Quantum Max Cut on a graph with 7 vertices and 12 edges

On 7 qubits, hᵢⱼ = (1 − SWAPᵢⱼ)/2 projects on a singlet. Bound the top eigenvalue λ of Σ hᵢⱼ over the 12 edges 1–2, 1–3, 2–3, 2–4, 3–4, 3–5, 4–5, 4–6, 4–7, 5–6, 5–7, 6–7.

Bounds are rounded outwards (lower ones down, upper ones up). Percentages come from the printed bounds, and the share of λ that the matching achieves is rounded down.

Any state's score bounds λ from below. A maximum cut, {1,4,5} | {2,3,6,7}, misses 2–3, 4–5, 6–7, and scores 9/2 as a product state. Singlets on the matching 1–3, 4–7, 5–6 leave 1/4 on the other edges, and score 3 + 9/4 = 5.25.

From above, a star of d edges has Σh ≤ (d+1)/2, so the positive parts of 2⟨h⟩ − 1 form a fractional matching. Its dual, yᵢ + yⱼ ≥ 1 with y = 1/2 on every vertex, gives λ ≤ (12 + 3.5)/2 = 7.75.

Squares of Hermitian operators are nonnegative, and expand by h² = h and {hᵢⱼ, hᵢₖ} = (hᵢⱼ + hᵢₖ − hⱼₖ)/2.
  (3 − 2(h₁₂ + h₂₄) − h₂₃)² = 9 − 5(h₁₂ + h₂₄) − 3h₂₃ − (h₁₃ + h₃₄) − 2h₁₄, weight 16
  (9 − 4(h₁₃ + h₃₄) − h₂₃ − 6h₃₅)² = 81 − 34(h₁₃ + h₃₄) − 10h₂₃ − 45h₃₅ − 2(h₁₂ + h₂₄) − 8h₁₄ − 12(h₁₅ + h₄₅) − 3h₂₅, weight 2
  (7 − 3(h₂₄ + h₄₆ + h₄₇) − 2(h₃₄ + h₄₅))² = 49 − 18(h₂₄ + h₄₆ + h₄₇) − 13(h₃₄ + h₄₅) − 3(h₂₃ + h₂₅ + h₃₆ + h₃₇ + h₅₆ + h₅₇) − 4.5(h₂₆ + h₂₇ + h₆₇) − 2h₃₅, weight 6
  (2 − (h₃₅ + h₄₅ + h₅₆ + h₅₇))² = 4 − 1.5(h₃₅ + h₄₅ + h₅₆ + h₅₇) − 0.5(h₃₄ + h₃₆ + h₃₇ + h₄₆ + h₄₇ + h₆₇), weight 60
  (3 − 2(h₁₂ + h₁₃ + h₂₃))² = 9 − 6(h₁₂ + h₁₃ + h₂₃), weight 18
  (3 − 2(h₄₆ + h₄₇ + h₆₇))² = 9 − 6(h₄₆ + h₄₇ + h₆₇), weight 9
  (3 − 2(h₅₆ + h₅₇ + h₆₇))² = 9 − 6(h₅₆ + h₅₇ + h₆₇), weight 14
The weighted sum is ≥ 0, with constant 16×9 + 2×81 + 6×49 + 60×4 + 18×9 + 9×9 + 14×9 = 1209. Dropping non-edges, each coefficient of −h should reach 192:
  1–2: 16×5 + 2×2 + 18×6 = 192
  1–3: 16×1 + 2×34 + 18×6 = 192
  2–3: 16×3 + 2×10 + 6×3 + 18×6 = 194
  2–4: 16×5 + 2×2 + 6×18 = 192
  3–4: 16×1 + 2×34 + 6×13 + 60×0.5 = 192
  3–5: 2×45 + 6×2 + 60×1.5 = 192
  4–5: 2×12 + 6×13 + 60×1.5 = 192
  4–6, 4–7: 6×18 + 60×0.5 + 9×6 = 192
  5–6, 5–7: 6×3 + 60×1.5 + 14×6 = 192
  6–7: 6×4.5 + 60×0.5 + 9×6 + 14×6 = 195
So λ ≤ 1209/192 < 6.2969.

Diagonalization certifies 5.92278 ≤ λ ≤ 5.92279. Measured from the lower end, the stars are 31% off and these squares 6.3%. At level k of a hierarchy, a semidefinite program finds the best sum of squares of degree-k polynomials in Paulis or swaps:
  Pauli level 1 (16 moments): λ ≤ 7.5001, 27% off
  swap level 1 (81 moments): λ ≤ 6.0026, 1.3% off
  Pauli level 2 (81 moments): λ ≤ 5.9539, 0.53% off
  swap level 2 (141 moments, 0.8 s): λ ≤ 5.92279, <0.001% off

Uncertified ⟨h⟩ at swap level 1 (in brackets, the top eigenstate), for one edge of each symmetry class: 0.74 (0.82) on 1–2, 0.63 (0.60) on 1–3, 0.12 (0.05) on 2–3, 0.67 (0.60) on 2–4, 0.52 (0.61) on 3–4, 0.71 (0.63) on 3–5, 0.10 (0.04) on 4–5, 0.55 (0.61) on 4–6, 0.57 (0.68) on 5–6, 0.28 (0.00) on 6–7. The relaxation puts 7.616 on the 21 pairs within {1…7}, where a total spin ≥ 1/2 allows (7 − 1)(7 + 3)/8 = 7.5. That constraint alone gives 5.9764, closing 33% of the gap.

Total spin 7/2 scores 0. For each lower total spin S, the top eigenvalue, and its bound from swap level 1 with ⟨hS²⟩ = S(S+1)⟨h⟩ imposed:
  S = 5/2, irrep [6,1], dimension 7 − 1 = 6: x/2 ≈ 3.076, where x⁴ − 16x³ + 88x² − 188x + 119 = 0; bound 3.076
  S = 3/2, irrep [5,2], dimension 21 − 7 = 14: 4.918; bound 4.977
  S = 1/2, irrep [4,3], dimension 35 − 21 = 14: 5.923; bound 5.968
Only S = 1/2 has a bound reaching λ.

By the printed squares alone, the matching achieves 5.25/6.2969 ≥ 83.3% of λ.